Sobolev-type inequalities for a Coulomb-plus-quartic potential in three dimensions

(a) A particle in three dimensions has H = −∇² + V with V = r⁴/4 − 6/r (ħ²/2m = 1). E₀ is its lowest energy with angular momentum ℓ = 2. Bound E₀ from below by integrals over the classically allowed region.
(b) As in (a), with V = r⁴/2 − 6/r.

Bounds are rounded outwards (lower ones down, upper ones up), and integrals are rounded up. Gaps and percentages come from the rounded numbers as printed.

(a) Writing ψ = r²Yf(r), with Y a spherical harmonic, makes f a radial function in 7 dimensions, with ∇²f = f″ + 6f′/r and weight r⁶.

On the line, a well −v binds with energy at most κ², where κ^(2p − 1) = Cₚ∫vᵖ, C₁ = 1/2, C₂ = 3/16 and C₃ = 5/36 (Keller's sharp form of Sobolev's inequality). In the variable ln r, H ≥ μ says that the well r²(μ − V) binds with κ ≤ 5/2. V increases, so for μ = V(R) it is enough that Cₚ∫r^(2p − 1)(μ − V)ᵖ dr over (0, R) is at most (5/2)^(2p − 1).

With r = Rs, μ − V = a(1 − s⁴) + b(1/s − 1), where a = R⁴/4 and b = 6/R. Let Iₚ = ∫r^(2p − 1)(μ − V)ᵖ over (0, R).

I₁ = R²(a/3 + b/2) = R⁶/12 + 3R. At R = 1.4, with each term rounded up, that is at most 0.628 + 4.2 = 4.828, within the allowed 5, so E₀ ≥ (1/4)·1.4⁴ − 6/1.4 > −3.326.

I₂ = R⁴(a²/12 + 11ab/84 + b²/12) = R¹²/192 + 11R⁷/56 + 3R². At R = 2.08, with each term rounded up, that is at most 34.16 + 33.09 + 12.98 = 80.23, within the allowed 250/3, so E₀ ≥ (1/4)·2.08⁴ − 6/2.08 > 1.794.

I₃ = R⁶(8a³/315 + 68a²b/1365 + ab²/24 + b³/60) = R¹⁸/2520 + 17R¹³/910 + 3R⁸/8 + 18R³/5. At R = 2.09, with each term rounded up, that is at most 229.8 + 271.3 + 136.6 + 32.9 = 670.6, within the allowed 5625/8, so E₀ ≥ (1/4)·2.09⁴ − 6/2.09 > 1.899.

Upper bound. The mean energy of any trial state is at least E₀. The state f = e^(−a²r²/2) has ⟨rⁿ⁺²⟩/⟨rⁿ⟩ = (n + 7)/(2a²) and ⟨r⟩ = 16/(5√π·a), and kinetic energy 7a²/2. So ⟨H⟩ = 7a²/2 + 63/(16a⁴) − 32a/(5√π), which has a minimum near a = 1.25, and a = 5/4 gives E₀ ≤ 175/32 + 1008/625 − 8/√π < 2.569.

So 1.899 ≤ E₀ ≤ 2.569, a gap of 12% of the kinetic energy (5.50). Numerically (uncertified) E₀ ≈ 2.5546. On the same scale the lower bounds −3.326, 1.794 and 1.899 miss it by 107%, 14% and 12%, and the upper by 0.26%.

(b) With r = Rs, μ − V = a(1 − s⁴) + b(1/s − 1), where a = R⁴/2 and b = 6/R.

I₁ = R²(a/3 + b/2) = R⁶/6 + 3R. At R = 1.3, with each term rounded up, that is at most 0.805 + 3.9 = 4.705, within the allowed 5, so E₀ ≥ (1/2)·1.3⁴ − 6/1.3 > −3.188.

I₂ = R⁴(a²/12 + 11ab/84 + b²/12) = R¹²/48 + 11R⁷/28 + 3R². At R = 1.87, with each term rounded up, that is at most 38.1 + 31.42 + 10.5 = 80.02, within the allowed 250/3, so E₀ ≥ (1/2)·1.87⁴ − 6/1.87 > 2.905.

I₃ = R⁶(8a³/315 + 68a²b/1365 + ab²/24 + b³/60) = R¹⁸/315 + 34R¹³/455 + 3R⁸/4 + 18R³/5. At R = 1.88, with each term rounded up, that is at most 273.3 + 273.9 + 117.1 + 24 = 688.3, within the allowed 5625/8, so E₀ ≥ (1/2)·1.88⁴ − 6/1.88 > 3.054.

Upper bound. The state f = e^(−a²r²/2) has ⟨rⁿ⁺²⟩/⟨rⁿ⟩ = (n + 7)/(2a²) and ⟨r⟩ = 16/(5√π·a), and kinetic energy 7a²/2. So ⟨H⟩ = 7a²/2 + 63/(8a⁴) − 32a/(5√π), which has a minimum near a = 1.39, and a = 7/5 gives E₀ ≤ 343/50 + 5625/2744 − 224/(25√π) < 3.855.

So 3.054 ≤ E₀ ≤ 3.855, a gap of 12% of the kinetic energy (6.76). Numerically (uncertified) E₀ ≈ 3.8399. On the same scale the lower bounds −3.188, 2.905 and 3.054 miss it by 104%, 14% and 12%, and the upper by 0.22%.